Stability against breakup of charges (−3, −3, +4, +3) of masses (3, 3, 1, 1)

Four point charges move in continuous three-dimensional space, with H = Σ pᵢ²/2mᵢ + Σᵢ<ⱼ qᵢqⱼ/rᵢⱼ and ħ = 1. Particles 1 to 4 have charges −3, −3, +4, +3 and masses 3, 3, 1, 1. E is the bottom of the spectrum, at zero total momentum, with identical particles symmetric in space. Labels such as 13 name groups of particles. Is there a bound state, and by how much?

All bounds are rounded outwards (lower ones down, upper ones up), with T and the required −V rounded up. Percentages come from the printed numbers and, except the first trial function's, are rounded down.

By the HVZ theorem the continuum starts at the lowest breakup into two fragments. A trial energy proves binding only against lower bounds on those. A fragment with no attraction counts as 0, and a pair with attraction −g/r and ν = 1/mᵢ + 1/mⱼ has −g²/(2ν). Triples are bounded below by a verified local energy (Barta) or by their pairs. Upper bounds come from Gaussians or from their own breakups. Rounded outwards:
13, 23: g = 12, ν = 4/3, energy −54
14, 24: g = 9, ν = 4/3, energy −30.375
123: [−68.873, −68.707], at least 27% below its pair 13
124: [−32.575, −32.421], at least 6.7% below its pair 14
134, 234: [−54.073, −54.000], not shown to be below its pair 13

The breakups, up to symmetry, are:
fragments | their charges | energy
13 + 24 | +1, 0 | −84.375
123 + 4 | −2, +3 | [−68.873, −68.707]
134 + 2 | +4, −3 | [−54.073, −54.000]
124 + 3 | −3, +4 | [−32.575, −32.421]
12 + 34 | −6, +7 | 0
The lowest is 13 + 24.

A first trial function is exp(−Σ aᵢⱼrᵢⱼ²), with a₁₃ = a₂₃ = 12, a₁₄ = a₂₄ = 3.9 and the rest zero. Its kinetic energy is (3/2)Σaν ≈ (3/2)(2 × 12 × 4/3 + 2 × 3.9 × 4/3) ≈ 63.6. Each ⟨1/r⟩ is √(8/(πΩ)), where Ω is the pair's resistance in a network of conductances aᵢⱼ: Ω₁₂ = 0.1258, Ω₁₃ = Ω₂₃ = 0.07311, Ω₁₄ = Ω₂₄ = 0.1597, Ω₃₄ = 0.1699. The potential energy is 9 × 4.499 − 24 × 5.902 − 18 × 3.993 + 12 × 3.871 ≈ −126.6. The total, about −63.0, is 25% short of −84.375.

Sums of such Gaussians, symmetrized and with every aᵢⱼ locally optimized as a random search adds terms, under a growing cap on their widths, give in ball arithmetic the upper bounds U. Margins are relative, and rounded down.
Gaussians | U | margin below −84.375 | seconds
1 | −73.2 | −13.3% | 0.03
3 | −84.1 | −0.326% | 0.1
8 | −88.1 | 4.41% | 0.4
20 | −89.400 | 5.95% | 1.1
60 | −89.653 | 6.25% | 3.3
200 | −89.674 | 6.28% | 15

U first passes −84.375 with eight Gaussians. The system is bound, by at least 5.29. A separate splitting of H into triples gives E ≥ −102.58, so the binding energy is at most 18.3.

In the last trial state (⟨1/r⟩ is rounded so as to raise the energy, and ⟨r⟩ is uncertified):
pairs | qᵢqⱼ | ⟨1/r⟩ | ⟨r⟩ | ⟨r⟩ of the pair alone
12 | +9 | 4.3539 | 0.292 | –
13, 23 | −12 | 7.0345 | 0.227 | 0.167
14, 24 | −9 | 5.1295 | 0.295 | 0.222
34 | +12 | 3.5523 | 0.364 | –
Its potential energy is thus V ≤ −179.34, and its kinetic energy is found to be T ≤ 37.309/m₁ + 37.309/m₂ + 44.364/m₃ + 20.439/m₄. For other masses the same state, best dilated, gives E ≤ −V²/(4T). That proves binding if it's below each breakup whose fragments don't have opposite charges, since a 1/r tail binds any that do. For example:
change | T | E ≤ | those breakups ≥ | verdict
m₁ × 0.8 | 92.785 | −86.65 | −82.59 (14 + 23) | bound
m₁ × 1.25 | 87.189 | −92.22 | −87.22 (13 + 24) | bound
m₃ × 0.8 | 100.77 | −79.79 | −75.85 (13 + 24) | bound
m₃ × 1.25 | 80.803 | −99.51 | −93.91 (13 + 24) | bound
m₄ × 0.8 | 94.786 | −84.83 | −79.58 (13 + 24) | bound
m₄ × 1.25 | 85.588 | −93.94 | −89.74 (13 + 24) | bound
m₁ and m₂ × 0.8 | 95.894 | −83.84 | −79.42 (13 + 24) | bound
m₁ and m₂ × 1.25 | 84.702 | −94.92 | −88.82 (13 + 24) | bound
At the original masses it's enough that −V ≥ 173.98 > √(4 × 89.676 × 84.375). The repulsions add up to at most 81.82 and can only raise thresholds, so they could all be 6.5% stronger.

Suppose that only one level of the trial state's symmetry lay below ρ = −84.375, which isn't proved. With the state's variance of 150 and ρ − U ≥ 5.29, Temple's inequality would give E ≥ −89.67407 − 150/5.29 ≥ −118.1, no better than −102.58. A further calculation, which weights the residual by the inverse kinetic energy (Lehmann and Goerisch), would give −89.7069. Without the hypothesis, this shows only that some level lies between that value and ρ.